Model of an ion on its second red and first blue sidebands: which of two sectors lies lower

A doublet (σz = ±1, σ₊ = σ₋† = |↑⟩⟨↓|) couples to an untruncated oscillator a. In units of a's quantum,
H = a†a + σz + 0.4(a²σ₊ + a†²σ₋) + 0.2(a†σ₊ + aσ₋).
E₁ is the lowest energy among the states that H connects to |0,↑⟩ (no quanta), and E₂ the same for |1,↓⟩. Enclose E₂ − E₁.

Bounds are rounded outwards (lower ones down, upper ones up), and pivots are rounded down. Gaps come from the printed numbers.

First sector. aσ₋ annihilates |0,↑⟩, and a†²σ₋ and a†σ₊ alternately generate |0,↑⟩, |2,↓⟩, |3,↑⟩, |5,↓⟩, |6,↑⟩, …. In this chain d(n) = ⟨n|H|n⟩ and β(n) = ⟨n−1|H|n⟩², counting sites from 0.
|3j,↑⟩: d(2j) = 3j + 1, β(2j) = 0.04(3j).
|3j+2,↓⟩: d(2j+1) = (3j+2) − 1 = 3j + 1, β(2j+1) = 0.16(3j+2)(3j+1).
Thus d = 1, 1, 4, 4, 7, 7, 10, 10, … and β = 0, 0.32, 0.12, 3.2, 0.24, 8.96, 0.36, 17.6, ….

Second sector. a²σ₊ annihilates |1,↓⟩, and a†σ₊ and a†²σ₋ alternately generate |1,↓⟩, |2,↑⟩, |4,↓⟩, |5,↑⟩, |7,↓⟩, ….
|3j+1,↓⟩: d(2j) = (3j+1) − 1 = 3j, β(2j) = 0.16(3j+1)(3j).
|3j+2,↑⟩: d(2j+1) = (3j+2) + 1 = 3j + 3, β(2j+1) = 0.04(3j+2).
Thus d = 0, 3, 3, 6, 6, 9, 9, 12, … and β = 0, 0.08, 1.92, 0.2, 6.72, 0.32, 14.4, 0.44, ….

In the second sector, ψ = (20, −2, 1) has Σψ² = 405 and Σdψ² = 12 + 3 = 15, and the links subtract 2(40√0.08 + 2√1.92) ≥ 28.16, so ⟨H⟩ ≤ (15 − 28.16)/405 ≤ −0.032. For any weight q > 0, a link can lower the energy by at most qψ(n)² + (β/q)ψ(n−1)², by a completed square. So H ≥ diag R, with R(n) = d(n) − q(n) − β(n+1)/q(n+1) and q(0) = 0. In the first sector, q(2j) = 0.64(3j) and q(2j+1) = 0.64(3j+2) give
R(2j) = 3j + 1 − 0.64(3j) − 0.25(3j+1) = 0.33j + 0.75,
R(2j+1) = 3j + 1 − 0.64(3j+2) − 0.0625 = 1.08j − 0.3425.
Beyond site 3, R(n) ≥ R(4) = 1.41 ≥ x = 0.41, so there the pivots of H − x, eliminated inwards by p(n) = d(n) − x − β(n+1)/p(n+1), are at least q(n). From q(4) = 3.84, rounding down:
p(3): 3.59 − 0.24/3.84 → 3.527
p(2): 3.59 − 3.2/3.527 → 2.682
p(1): 0.59 − 0.12/2.682 → 0.545
p(0): 0.59 − 0.32/0.545 → 0.002
All are positive, so E₁ ≥ 0.41 > −0.032 ≥ E₂.

Conversely, for E₁, ψ = (48, −50, 6, −3) has Σψ² = 4849 and Σdψ² = 2304 + 2500 + 144 + 36 = 4984, and the links subtract 2(2400√0.32 + 300√0.12 + 18√3.2) ≥ 2987.5, so ⟨H⟩ ≤ (4984 − 2987.5)/4849 ≤ 0.412. For E₂, q(2j) = 0.64(3j+1) and q(2j+1) = 0.64(3j+2) give, for n ≥ 1,
R(2j) = 3j − 0.64(3j+1) − 0.0625 = 1.08j − 0.7025,
R(2j+1) = 3j + 3 − 0.64(3j+2) − 0.25(3j+3) = 0.33j + 0.97.
Beyond site 3, R(n) ≥ R(4) = 1.4575 ≥ x = −0.035, and from q(4) = 4.48:
p(3): 6.035 − 6.72/4.48 → 4.535
p(2): 3.035 − 0.2/4.535 → 2.99
p(1): 3.035 − 1.92/2.99 → 2.392
p(0): 0.035 − 0.08/2.392 → 0.001
Hence 0.442 ≤ E₁ − E₂ ≤ 0.412 + 0.035 = 0.447.

With more digits, and the two gaps' sum relative to the splitting of about 0.445:
last site kept | E₁ | E₂ | both gaps/splitting | decided | time
1 | [0.402, 0.435] | [−0.0351, −0.0264] | 0.094 | yes | 9 ms
2 | [0.4106, 0.4174] | [−0.03352, −0.03332] | 0.016 | yes | 9 ms
3 | [0.41149, 0.41163] | [−0.033457, −0.033424] | 3.9e-4 | yes | 5 ms
4 | [0.411520, 0.411550] | [−0.03344644, −0.03344614] | 6.8e-5 | yes | 7 ms
So −0.444997 ≤ E₂ − E₁ ≤ −0.444966 from the last row, against −1 without the coupling. The last row's upper states have ⟨a†a⟩ ≈ 1.06 and ⟨σz⟩ ≈ −0.033, against ⟨a†a⟩ ≈ 1.02 and ⟨σz⟩ ≈ −0.972 (uncertified).

With the couplings scaled by λ:
λ | E₂ − E₁
0.25 | [−0.860, −0.859]
0.5 | [−0.720, −0.719]
0.75 | [−0.581, −0.580]
1 | [−0.445, −0.444]
1.25 | [−0.314, −0.313]
1.5 | [−0.191, −0.190]
2 | [−0.0272, −0.0271]